Bound states of a waveguide dead end with one lead

· A · · ·
· B C · ↑
D E F G H
I J · K ·

The lettered columns are 5, 5, 4, 3 and 5 wide, and the rows, from the top, 4, 3, 5 and 3 high. The arrow continues its row or column to infinity. With hard walls, bound the eigenvalues λₙ of −∇² below the continuum.

Bounds are rounded outwards (lower ones down, upper ones up). Gaps and binding energies come from the printed numbers.

The lead is 5 wide, so the continuum's edge is π²/25 = 0.3947842. Hersch's method gives each shared border its own number p, and adds p∫ψ² over that border to the energy on one side and −p∫ψ² on the other, which changes nothing in total. Each piece then separates into intervals with these Robin coefficients at their ends (∞ at walls), and λ₁ is at least the lowest piece's level. The table gives each interval's two coefficients and its ground state, with rounded constants and coordinates measured within the piece, and adds up the exact levels, each rounded down.

piece | x ends: ground state | y ends: ground state | level ≥
A | (∞, ∞): sin(πx/5) | (−0.51, ∞): sinh(0.490(4−y)) | 0.394 − 0.241 = 0.153
B | (∞, 0.19): sin(0.402x) | (−0.21, 0.51): sinh(0.0739(3−y) + 0.15) | 0.161 − 0.006 = 0.155
C | (−0.19, ∞): sin(0.207(4−x)) | (−0.21, ∞): sin(0.339(3−y)) | 0.042 + 0.114 = 0.156
D | (∞, −0.22): sinh(0.111x) | (0.21, ∞): sin(0.409(5−y)) | −0.013 + 0.167 = 0.154
E | (0.22, 0.17): cos(0.258x − 0.71) | (0.32, 0.21): cos(0.291y − 0.83) | 0.066 + 0.084 = 0.150
F | (−0.17, 0.35): sinh(0.108(4−x) + 0.32) | (∞, 0.21): sin(0.409y) | −0.012 + 0.167 = 0.155
G | (−0.35, 0.31): cosh(0.356(3−x) + 1.3) | (0.97, ∞): sin(0.529(5−y)) | −0.127 + 0.279 = 0.152
H | (−0.31, ∞): sinh(0.272(5−x)) | (∞, 0.49): sin(0.474y) | −0.074 + 0.225 = 0.151
I | (∞, −0.13): sin(0.198x) | (∞, −0.21): sin(0.339y) | 0.039 + 0.114 = 0.153
J | (0.13, ∞): sin(0.380(5−x)) | (∞, −0.32): sin(0.115y) | 0.144 + 0.013 = 0.157
K | (∞, ∞): sin(πx/3) | (∞, −0.97): sinh(0.964y) | 1.096 − 0.930 = 0.166

The lead at H, with p = −0.49, has π²/25 − 0.49² ≥ 0.154. So λ₁ ≥ 0.150.

Cutting off a lead 1.5 widths down with a Robin wall of coefficient κ leaves a tail that costs at least its threshold minus κ². So λₙ is at least the smaller of that and the cut region's n-th level, which finite elements bound by Lehmann–Goerisch. The same functions, with tails that decay at the rate κ, give upper bounds. Binding is the edge minus the upper bound.

n | κ | lower | upper | binding/edge | gap/binding
1 | 0.4685 | 0.175220 | 0.175223 | 55.6% | 0.0014%
2 | 0.3175 | 0.293935 | 0.293940 | 25.5% | 0.0050%
3 | 0.1906 | 0.358430 | 0.358440 | 9.21% | 0.028%

Neumann cuts at the arrows' tails leave level 4 at or above 0.4549, so exactly three levels lie below the edge. The maps give the trial probabilities in percent (uncertified), with the sign of ψ, or ± where both signs matter.

n = 1, with under 1% in the lead:
 ·  1  ·  ·  ·
 · 10  4  ·  ·
11 51 14  1 <1
 3  5  · <1  ·

n = 2, with under 1% in the lead:
  ·  −1   ·   ·   ·
  ·  −7  −6   ·   ·
+24 ±16 −21  −6  −3
+10  +6   ·  <1   ·

n = 3, with 20% in the lead:
  ·  −1   ·   ·   ·
  ·  −5  −1   ·   ·
 +3  ±3  ±3 +20 +41
 +1  +1   ·  +1   ·